Testing nine moments of two boson modes

The a are boson annihilation operators. Does any state have these means?
  (a) ⟨a₂²⟩ = −0.2, ⟨a₂³⟩ = 0.3, ⟨a₂†a₂⟩ = 0.95, ⟨a₂†a₂²⟩ = 0.3, ⟨a₂†²a₁⟩ = 0.1, ⟨a₂†a₁a₂⟩ = 0, ⟨a₂†²a₂²⟩ = 0.1, ⟨a₂†a₁a₂²⟩ = 0.2, ⟨a₁†a₂†a₁a₂⟩ = 0
  (b) ⟨a₂²⟩ = 0.12, ⟨a₂³⟩ = 0.1, ⟨a₂†a₂⟩ = 0.32, ⟨a₂†a₂²⟩ = 0.2, ⟨a₂†²a₁⟩ = 0.02, ⟨a₂†a₁a₂⟩ = −0.4, ⟨a₂†²a₂²⟩ = 0.16, ⟨a₂†a₁a₂²⟩ = −0.1, ⟨a₁†a₂†a₁a₂⟩ = 0.26
  (c) ⟨a₂²⟩ = 0.3, ⟨a₂³⟩ = 0.1, ⟨a₂†a₂⟩ = 0.48, ⟨a₂†a₂²⟩ = −0.4, ⟨a₂†²a₁⟩ = 0, ⟨a₂†a₁a₂⟩ = −0.16, ⟨a₂†²a₂²⟩ = 0.4, ⟨a₂†a₁a₂²⟩ = 0, ⟨a₁†a₂†a₁a₂⟩ = 0.84
  (d) ⟨a₂²⟩ = 0.4, ⟨a₂³⟩ = 0.1, ⟨a₂†a₂⟩ = 0.7, ⟨a₂†a₂²⟩ = −0.5, ⟨a₂†²a₁⟩ = 0, ⟨a₂†a₁a₂⟩ = −0.1, ⟨a₂†²a₂²⟩ = 0.4, ⟨a₂†a₁a₂²⟩ = 0.3, ⟨a₁†a₂†a₁a₂⟩ = 0.3

(a) For A = x₁·a₂† + x₂·a₂ + x₃·a₁†a₂ + x₄·a₂² with real x, every state has ⟨A†A⟩ = xᵀMx ≥ 0. Here Mᵢⱼ is the real part of ⟨Oᵢ†Oⱼ⟩, for the operators O in A. The given means are real, so the adjoint of each operator has the same mean:
  M₁₁ = 1 + ⟨a₂†a₂⟩; M₁₂ = ⟨a₂²⟩; M₁₃ = ⟨a₂†²a₁⟩; M₁₄ = ⟨a₂³⟩
  M₂₂ = ⟨a₂†a₂⟩; M₂₃ = ⟨a₂†a₁a₂⟩; M₂₄ = ⟨a₂†a₂²⟩
  M₃₃ = ⟨a₂†a₂⟩ + ⟨a₁†a₂†a₁a₂⟩; M₃₄ = ⟨a₂†a₁a₂²⟩
  M₄₄ = ⟨a₂†²a₂²⟩
With the given numbers, M = [[1.95, −0.2, 0.1, 0.3], [−0.2, 0.95, 0, 0.3], [0.1, 0, 0.95, 0.2], [0.3, 0.3, 0.2, 0.1]]. No principal 2 × 2 minor is negative. Completing squares,
  20xᵀMx = (1/19)(−4x₁ + 19x₂ + 6x₄)² + (2/19)(69x₁ + 38x₃ + x₄)² − (1/133)(274x₁ + 133x₃)² + (13497/133)x₁².

The squared forms are independent, so a negative coefficient makes xᵀMx negative for some x, and no state has these means. For example, A = a₂ + a₂† + a₁†a₂ − 3a₂² demands 1 + 2⟨a₂²⟩ + 3⟨a₂†a₂⟩ + 2⟨a₂†a₁a₂⟩ + 2⟨a₂†²a₁⟩ − 6⟨a₂³⟩ − 6⟨a₂†a₂²⟩ − 6⟨a₂†a₁a₂²⟩ + ⟨a₁†a₂†a₁a₂⟩ + 9⟨a₂†²a₂²⟩ ≥ 0, but 1 + 2·(−0.2) + 3·0.95 + 2·0.1 − 6·0.3 − 6·0.3 − 6·0.2 + 9·0.1 = −0.25.

(b) With the given numbers, M = [[1.32, 0.12, 0.02, 0.1], [0.12, 0.32, −0.4, 0.2], [0.02, −0.4, 0.58, −0.1], [0.1, 0.2, −0.1, 0.16]]. Completing squares,
  50xᵀMx = (1/4)(3x₁ + 8x₂ − 10x₃ + 5x₄)² + (1/28)(5x₁ + 30x₃ + 7x₄)² + (11/70)(20x₁ + x₃)² − (283/10)x₃².

No state has these means: A = 2a₂ + a₁†a₂ − a₂² demands 5⟨a₂†a₂⟩ + 4⟨a₂†a₁a₂⟩ − 4⟨a₂†a₂²⟩ − 2⟨a₂†a₁a₂²⟩ + ⟨a₁†a₂†a₁a₂⟩ + ⟨a₂†²a₂²⟩ ≥ 0, but 5·0.32 + 4·(−0.4) − 4·0.2 − 2·(−0.1) + 0.26 + 0.16 = −0.18.

(c) With the given numbers, M = [[1.48, 0.3, 0, 0.1], [0.3, 0.48, −0.16, −0.4], [0, −0.16, 1.32, 0], [0.1, −0.4, 0, 0.4]]. Completing squares,
  50xᵀMx = (2/33)(−4x₂ + 33x₃)² + (5/4)(x₁ − 4x₂ + 4x₄)² + (4/33)(33x₁ + 5x₂)² − (237/4)x₁².

No state has these means: A = −3a₂ + a₂† − 3a₂² demands 1 − 6⟨a₂²⟩ + 10⟨a₂†a₂⟩ − 6⟨a₂³⟩ + 18⟨a₂†a₂²⟩ + 9⟨a₂†²a₂²⟩ ≥ 0, but 1 − 6·0.3 + 10·0.48 − 6·0.1 + 18·(−0.4) + 9·0.4 = −0.2.

(d) With the given numbers, M = [[1.7, 0.4, 0, 0.1], [0.4, 0.7, −0.1, −0.5], [0, −0.1, 1, 0.3], [0.1, −0.5, 0.3, 0.4]]. Completing squares,
  10xᵀMx = (1/10)(−x₂ + 10x₃ + 3x₄)² + (1/17)(17x₁ + 4x₂ + x₄)² + (1/87890)(−839x₂ + 517x₄)² − (1060/517)x₂².

No state has these means: A = −2a₂ + a₂† + a₁†a₂ − 3a₂² demands 1 − 4⟨a₂²⟩ + 6⟨a₂†a₂⟩ − 4⟨a₂†a₁a₂⟩ + 2⟨a₂†²a₁⟩ − 6⟨a₂³⟩ + 12⟨a₂†a₂²⟩ − 6⟨a₂†a₁a₂²⟩ + ⟨a₁†a₂†a₁a₂⟩ + 9⟨a₂†²a₂²⟩ ≥ 0, but 1 − 4·0.4 + 6·0.7 − 4·(−0.1) − 6·0.1 + 12·(−0.5) − 6·0.3 + 0.3 + 9·0.4 = −0.5.